Density-matrix conditions for a triangular bipyramid in the Hubbard model

The five sites have one orbital each, and the nine bonds are 1–2–3–4, 1–3, 1–4, 1–5, 2–4, 2–5 and 3–5. The Hamiltonian is H = −t Σ hᵢⱼ + U Σ nᵢ↑nᵢ↓, where hᵢⱼ = Σσ (c†ᵢσ cⱼσ + h.c.) hops along a bond. Here t = −1 and U = 6, so energies are in units of |t|.

We bound E₀, the lowest energy of this finite lattice model with five electrons and any spin, by minimizing ⟨H⟩ under conditions that every two-electron density matrix obeys. The dual solutions are verified in interval arithmetic.

Bounds are rounded outwards (lower ones down, upper ones up, after a tiny safety margin that can shift even round values). Gaps, gains and their percentages come from the printed numbers.

The one-electron levels are −1.646, −1 (twice), 0 and 3.646, so five free electrons leave an open shell, with three in the two orbitals at −1. The best determinant found gives E₀ ≤ −1.932 and a numerical eigenvector of spin 1/2 over 100 determinants gives E₀ ≤ −2.252, a correlation energy of 0.320.

Averaged over spin rotations and the 12 permutations of the sites that preserve H, the one- and two-electron density matrices have 39 distinct entries, which fix ⟨H⟩ and are tied by ⟨Σnᵢ⟩ = 5 and ⟨c†c(Σnᵢ − 5)⟩ = 0. Condition D asks for ⟨A†A⟩ ≥ 0 for every combination A of products cc, which gives blocks of 15 singlet and 10 triplet pairs. Alone, it lets all 10 electron pairs take the ground state of two electrons with the one-body terms divided by 4. That energy is at least −0.6152 for a singlet and −0.6615 for a triplet, so E₀ ≥ 10×(−0.6615) = −6.6150. This puts 2.50 electrons in one orbital.

Q does the same for c†c†, and G for c†c less a constant, with 25 charge and 25 spin operators. T1 and T2 ask for ⟨A†A + AA†⟩ ≥ 0 with A made of ccc or of c†cc, in which three-electron terms cancel; T2 has 125 spin-½ and 50 spin-3/2 operators. Symmetry splits the blocks further.

conditions | largest block | seconds | E₀ ≥ | gap/correlation energy
DQ | 8 | 0.04 | −3.021 | 240%
DG | 11 | 0.07 | −2.831 | 181%
DQG | 11 | 0.08 | −2.626 | 117%
DQG + T1 | 14 | 0.1 | −2.504 | 79%
DQG + T2 terms within a bond | 24 | 0.1 | −2.553 | 94%
DQG + T2 terms on any two sites | 27 | 0.1 | −2.486 | 73%
DQG + T1 + T2 | 45 | 0.2 | −2.346 | 29%
DQG at Sᶻ = ½, without the spin average | 21 | 0.2 | −2.435 | 57%

The optima found violate the missing conditions by these lowest eigenvalues, for A with a unit vector of coefficients over distinct products of spin orbitals.

optimum | Q (singlet, triplet) | G (charge, spin) | T1 (spin ½, 3/2) | T2 (spin ½, 3/2)
D | −1.5, −0.25 | −2.8, −0.28 | −1.5, −0.25 | −2.9, −0.42
DQ | imposed | −0.065, −0.27 | −0.13, −0.11 | −0.36, −0.33
DG | −0.13, ≥ 0 | imposed | −0.14, −0.029 | −0.25, −0.059
DQG | imposed | imposed | −0.070, −0.015 | −0.092, −0.073
DQG + T1 | imposed | imposed | imposed | −0.028, −0.062

A most violated T2 operator at the DQG optimum has 1%, 64% and 35% of its weight on one, two and three sites. Of the 0.280 that T1 and T2 gain together, T1 alone brings 44% and T2 within bonds 26%. Taking one block out of DQG lowers its unrounded bound by 0.249 for G's spin block, 0.205 for Q's singlets, 0.115 for D's singlets and 0.007 for G's charge block, and by under 0.001 for D's triplets or Q's triplets. Some of the uncertified optimal moments compare with the symmetry-averaged trial state's as follows.

moment | DQ | DQG | all five | trial state
⟨n₁⟩ | 1.011 | 0.995 | 0.978 | 0.962
⟨n₄⟩ | 0.984 | 1.008 | 1.032 | 1.057
⟨n₁↑n₁↓⟩ | 0.050 | 0.045 | 0.039 | 0.027
⟨n₄↑n₄↓⟩ | 0.036 | 0.059 | 0.075 | 0.094
⟨h₁₂⟩ | −0.403 | −0.312 | −0.219 | −0.076
⟨h₁₄⟩ | −0.525 | −0.535 | −0.549 | −0.606
⟨S₁·S₂⟩ | −0.069 | 0.015 | 0.037 | 0.205
⟨S₁·S₄⟩ | −0.287 | −0.209 | −0.293 | −0.350
natural occupation 2 | 1.212 | 1.151 | 1.088 | 1.000
natural occupation 3 | 1.212 | 1.151 | 1.088 | 1.000
natural occupation 4 | 0.696 | 0.836 | 0.969 | 1.000

As U varies, the first three rungs give these lower bounds.

U | best determinant | trial spin | E₀ ≤ | DQ | DG | DQG | last gap/correlation energy
−4 | −12.138 | 1/2 | −12.385 | −40.001 | −13.727 | −13.665 | 518%
1 | −5.060 | 1/2 | −5.120 | −5.253 | −5.296 | −5.159 | 65%
2 | −3.863 | 1/2 | −4.114 | −4.490 | −4.474 | −4.264 | 60%
4 | −2.661 | 1/2 | −2.912 | −3.561 | −3.462 | −3.239 | 130%
8 | −1.483 | 1/2 | −1.806 | −2.638 | −2.371 | −2.195 | 120%
16 | −0.750 | 1/2 | −0.973 | −1.770 | −1.388 | −1.290 | 142%